A ring of 23 squares around 1/4 of a flux quantum

· · A B · · ·
· C D E · · ·
· F G H I J ·
· K ○ ○ L M N
O P ○ ○ ○ Q ·
R S T U V W ·

A flux f = 1/4 threads the hole ○, and the lettered unit squares are field-free, with Neumann walls. Bound the lowest eigenvalue λ₁ of the continuum magnetic Laplacian.

Bounds, including those on the difference between two levels, are rounded outwards (lower ones down, upper ones up). Gaps and that difference come from the printed bounds.

For an upper bound, let ψ have constant modulus, and let its phase change only across the strips from the hole to the outside: K, Q, T, U and V of length 1; IL and OP of length 2; ADG, BEH and LMN of length 3. They cross at right angles in L, and add like resistors, to Σ1/length = 7, so λ₁ ≤ (π/2)²/(23×7) ≤ 0.0154.

From below, split ψ into its means on the squares and a remainder, which costs at least π². That gives 1/λ₁ ≤ 1/a + 1/π², where a is the lowest level of the squares' graph Laplacian, with the phase π/2 on ST. Less 0.00871, that matrix has these Gaussian pivots:

square | neighbours | diagonal | pivot
A | B D | 1.99129 | 1.991
B | A E | 1.99129 | 1.489
C | D F | 1.99129 | 1.991
D | A C E G | 3.99129 | 2.818
E | B D H | 2.99129 | 1.685
F | C G K | 2.99129 | 2.366
G | D F H | 2.99129 | 1.847
H | E G I | 2.99129 | 1.394
I | H J L | 2.99129 | 2.274
J | I M | 1.99129 | 1.552
K | F P | 1.99129 | 1.218
L | I M | 1.99129 | 1.400
M | J L N Q | 3.99129 | 2.139
N | M | 0.99129 | 0.524
O | P R | 1.99129 | 1.991
P | K O S | 2.99129 | 1.613
Q | M W | 1.99129 | 1.084
R | O S | 1.99129 | 1.330
S | P R T | 2.99129 | 1.053
T | S U | 1.99129 | 1.041
U | T V | 1.99129 | 1.031
V | U W | 1.99129 | 1.021
W | Q V | 1.99129 | 0.00023

All 23 are positive, so a > 0.00871 and λ₁ ≥ 0.00870. On Crouzeix–Raviart triangles of diameter h:

h | edges | Liu's bound | linear Ritz | gap/Ritz | time
1 | 156 | 0.0094 | 0.0115 | 18% | 20 ms
1/2 | 588 | 0.00995 | 0.01076 | 7.5% | 40 ms
1/4 | 2280 | 0.01017 | 0.01050 | 3.1% | 60 ms
1/8 | 8976 | 0.01026 | 0.01040 | 1.3% | 0.4 s

Given Liu's bound on a higher level, Lehmann–Goerisch with quartic elements encloses two.

f | graph bound | given | λ₁ | λ₂ | strips' bound
1/10 | 0.00141 | λ₃ ≥ 0.192 | 0.001684 to 0.001686 | 0.1353 to 0.1354 | π²/4025 ≤ 0.00246
1/5 | 0.00561 | λ₃ ≥ 0.218 | 0.006672 to 0.006673 | 0.1109 to 0.1110 | 4π²/4025 ≤ 0.00981
1/4 | 0.00870 | λ₃ ≥ 0.23 | 0.01033 to 0.01034 | 0.09921 to 0.09923 | π²/644 ≤ 0.0154
3/10 | 0.0123 | λ₃ ≥ 0.241 | 0.01467 to 0.01468 | 0.08817 to 0.08819 | 9π²/4025 ≤ 0.0221
2/5 | 0.0208 | λ₃ ≥ 0.258 | 0.02464 to 0.02465 | 0.06915 to 0.06917 | 16π²/4025 ≤ 0.0393
9/20 | 0.0247 | λ₃ ≥ 0.263 | 0.02910 to 0.02911 | 0.06242 to 0.06243 | 81π²/16100 ≤ 0.0497
1/2 | 0.0264 | λ₃ ≥ 0.264 | 0.03107 to 0.03108 | 0.05968 to 0.05969 | π²/161 ≤ 0.0614

At f = 1/2 they avoid crossing by 0.0286 to 0.0287, and the lower quartic state has these probabilities, in percent and uncertified:

   ·    ·  7.6  7.6    ·    ·    ·
   ·  6.9  7.2  7.2    ·    ·    ·
   ·  6.1  6.6  6.6  5.7  5.2    ·
   ·  4.5    ○    ○  5.1  4.4  4.4
 2.8  2.8    ○    ○    ○  2.6    ·
 2.4  1.9  0.7 <0.1  0.4  1.3    ·